Boundary terms in a cluster bound for the spinless t–V model on the maple-leaf lattice at n = 1/2

Spinless fermions move on an infinite two-dimensional lattice with sites A, B, C, D, E and F in each cell. Each cell's bonds, with the far end's cell offset in brackets, are of three types:
  α: A–B, A–F, B–C, C–D, D–E, E–F
  β: A–D(1,0), B–E(0,1), F–C(1,−1)
  γ: A–E(1,0), B–D(1,0), B–F(0,1), C–E(0,1), A–C(1,−1), F–D(1,−1)
Each site has five bonds.

  H = Σ_bonds [−t T_ij + V q_i q_j],

with T_ij = c†_i c_j + h.c. and q_i = n_i − ½. Here t = 1 and V = 1.5. There are n = 1/2 fermions per site, or 3 per cell, and e is the ground-state energy per site.

Take the cluster A00 B00 C00 E01 F01 D10, with sites numbered 1 to 6 in that order. Sites are named by position, so B10 is site B of cell (1,0). Which equalities between the means of equivalent operators raise its lower bound on e most, starting from equal weights?

Bounds are rounded outwards (lower ones down, upper ones up). Gaps and percentages come from the printed numbers.

Averaging a ground state over the lattice's symmetries keeps its energy and gives equivalent terms equal means. All sites are equivalent. So if a cluster operator h has the same total coefficient, for each type of term, as one cell of H − μ Σ q_i, then 6e = ⟨h⟩, which is at least the lowest level λ of h over all sectors of particle number. Each bound has its own best μ, and a cluster's means refer to a mixture of the lowest states of h with the right density. The cluster has the bonds α 12 23 45, β 16 24, γ 25 26 34 56. Equal weights give
  h = −2(T_12 + T_23 + T_45) − 1.5(T_16 + T_24 + T_25 + T_26 + T_34 + T_56) + 3(q_1 q_2 + q_2 q_3 + q_4 q_5) + 2.25(q_1 q_6 + q_2 q_4 + q_2 q_5 + q_2 q_6 + q_3 q_4 + q_5 q_6) − μ[(q_1 + q_2 + q_3 + q_4 + q_5 + q_6)],
and e ≥ −1.5309 at μ ≈ 0.00. The largest sector has 20 states. Some of the means that should agree are (uncertified)
  T_12 0.585, T_23 0.661, T_45 0.704;
  q_1 q_2 −0.105, q_2 q_3 −0.136, q_4 q_5 −0.164;
  T_16 0.666, T_24 0.252;
  q_1 q_6 −0.139, q_2 q_4 0.014;
  T_25 0.054, T_26 0.280, T_34 0.465, T_56 0.469;
  q_2 q_5 −0.033, q_2 q_6 0.010, q_3 q_4 −0.098, q_5 q_6 −0.107;
  q_1 0.051, q_2 −0.121, q_3 0.133, q_4 −0.113, q_5 0.161, q_6 −0.110.

Upper bounds come from trial states. Uncorrelated sites, filled at random, have energy 0. A Hartree–Fock state with about equal densities on all sites gives e ≤ −1.0520. Separate strips holding 9/10 of the bonds, in matrix-product states of bond dimension 50, give e ≤ −1.0025. A gap is the distance from a lower bound to −1.0520, relative to the energy 1.0520 gained over the uncorrelated sites.

If operators O₁ and O₂ are equivalent in the lattice, a multiple of O₁ − O₂ may be added to h, and the best one forces ⟨O₁⟩ = ⟨O₂⟩. For the five types of operator whose means disagree most, among simple ones on up to three orbitals, imposing just the most violated relation gives
  T_56 − T_25, with mean 0.415: e ≥ −1.5083;
  T_16 − T_24, with mean 0.414: e ≥ −1.4893;
  q_5 − q_2, with mean 0.282: e ≥ −1.5065;
  q_5 T_16 − q_6 T_24, with mean 0.197: e ≥ −1.5036;
  q_5 T_24 − q_2 T_16, with mean 0.188: e ≥ −1.4999.
Each step below makes such trials and keeps the best, reoptimizing all coefficients. An arrow is a translation, and ~ another symmetry.
step | O₁ | O₂ | their sites | ⟨O₁⟩, ⟨O₂⟩ before | both after | lower bound | its rise as a share of the starting gap
1 | T_16 | T_24 | A00 D10 ~ B00 E01 | 0.666, 0.252 | 0.374 | −1.4893 | 8.7%
2 | T_56 | T_25 | F01 D10 ~ B00 F01 | 0.675, 0.150 | 0.372 | −1.4434 | 10%
3 | q_5 T_16 | q_6 T_24 | F01 A00 D10 ~ D10 B00 E01 | 0.115, −0.148 | 0.028 | −1.4021 | 8.6%
4 | q_3 | q_2 | C00 ~ B00 | 0.131, −0.121 | −0.023 | −1.3835 | 3.9%
5 | T_45 | T_23 | E01 F01 ~ B00 C00 | 0.705, 0.495 | 0.554 | −1.3665 | 3.5%
6 | q_2 q_6 | q_5 q_6 | B00 D10 ~ F01 D10 | −0.004, −0.114 | −0.043 | −1.3564 | 2.1%
7 | q_6 T_12 | q_4 T_23 | D10 A00 B00 ~ E01 B00 C00 | −0.018, −0.151 | −0.101 | −1.3453 | 2.3%
8 | q_2 q_5 | q_3 q_4 | B00 F01 ~ C00 E01 | −0.033, −0.102 | −0.053 | −1.3287 | 3.5%
9 | q_1 q_5 | q_4 q_6 | A00 F01 ~ E01 D10 | 0.038, −0.002 | 0.012 | −1.3259 | 0.6%
10 | q_6 T_15 | q_2 T_46 | D10 A00 F01 ~ B00 E01 D10 | −0.022, −0.072 | −0.063 | −1.3226 | 0.7%
11 | q_1 T_26 | q_4 T_25 | A00 B00 D10 ~ E01 B00 F01 | −0.083, −0.136 | −0.117 | −1.3206 | 0.4%
12 | q_5 T_34 | q_3 T_25 | F01 C00 E01 ~ C00 B00 F01 | 0.142, 0.097 | 0.112 | −1.3182 | 0.5%

At step 8 the largest mismatch, 0.166 between T_34 and T_56, would have gained 0.0067, against 0.0166 for the one kept. Steps 3, 7, 9, 10, 11 and 12 bring in operators that h did not contain. Rounded to three decimals, the final certificate, at μ = 0.965, adds to h
  1.659(T_16 − T_24) + 1.384(T_56 − T_25) + 0.598(q_5 T_16 − q_6 T_24) + 1.378(q_3 − q_2) + 0.916(T_45 − T_23) + 1.76(q_2 q_6 − q_5 q_6) + 1.463(q_6 T_12 − q_4 T_23) + 2.208(q_2 q_5 − q_3 q_4) + 0.793(q_1 q_5 − q_4 q_6) + 0.894(q_6 T_15 − q_2 T_46) + 0.466(q_1 T_26 − q_4 T_25) + 0.683(q_5 T_34 − q_3 T_25).
With 0, 1, 2, … fermions the lowest levels are about 8.52, −5.44, −7.909, −7.909, −7.909, −7.66, 2.73. The proved minimum gives e ≥ −7.9093/6 ≥ −1.3183. A separate certificate, not shown, has less rounded coefficients, and its own minimum over all particle numbers gives −1.3182.

Optimizing the weights of H's terms imposes 17 relations and gives −1.3141. Whole families add to that:
family | more relations | lower bound | share of that gap closed
+ q_k T_ij | 17 | −1.3071 | 2.7%
+ T_ij | 1 | −1.3105 | 1.4%
+ q_i q_j | 1 | −1.3120 | 0.8%
+ q_k q_i q_j | 5 | −1.3123 | 0.7%
+ the families on up to two orbitals together | 2 | −1.3102 | 1.5%
+ the families on up to three orbitals together | 24 | −1.3062 | 3.0%
The single families' largest mismatches at the optimized weights are q_6 T_45 0.107 against q_5 T_12 0.061; T_15 −0.301 against T_46 −0.440; q_1 q_5 −0.0005 against q_4 q_6 −0.035; q_1 q_2 q_5 −0.013 against q_4 q_5 q_6 −0.022.
The last row took 0.3 s from a warm start, and the twelve chosen relations reach 95% of its gain over their starting point.

The gap 0.2542 of the best bound splits among the terms of H by the difference of their uncertified means:
term | coefficient per site | mean in the bound | in the best trial state | part of the gap
T_ij on α bonds | −1 | 0.467 | 0.434 | 0.033
q_i q_j on α bonds | 1.5 | −0.056 | −0.047 | 0.014
T_ij on β bonds | −0.5 | 0.441 | 0.484 | −0.022
q_i q_j on β bonds | 0.75 | −0.049 | −0.059 | −0.008
T_ij on γ bonds | −1 | 0.426 | 0.240 | 0.186
q_i q_j on γ bonds | 1.5 | −0.048 | −0.014 | 0.051

Result: −1.3062 ≤ e ≤ −1.0520, a gap of 24%. The lower bound comes from adding the families on up to three orbitals together, by a separate certificate that is not shown.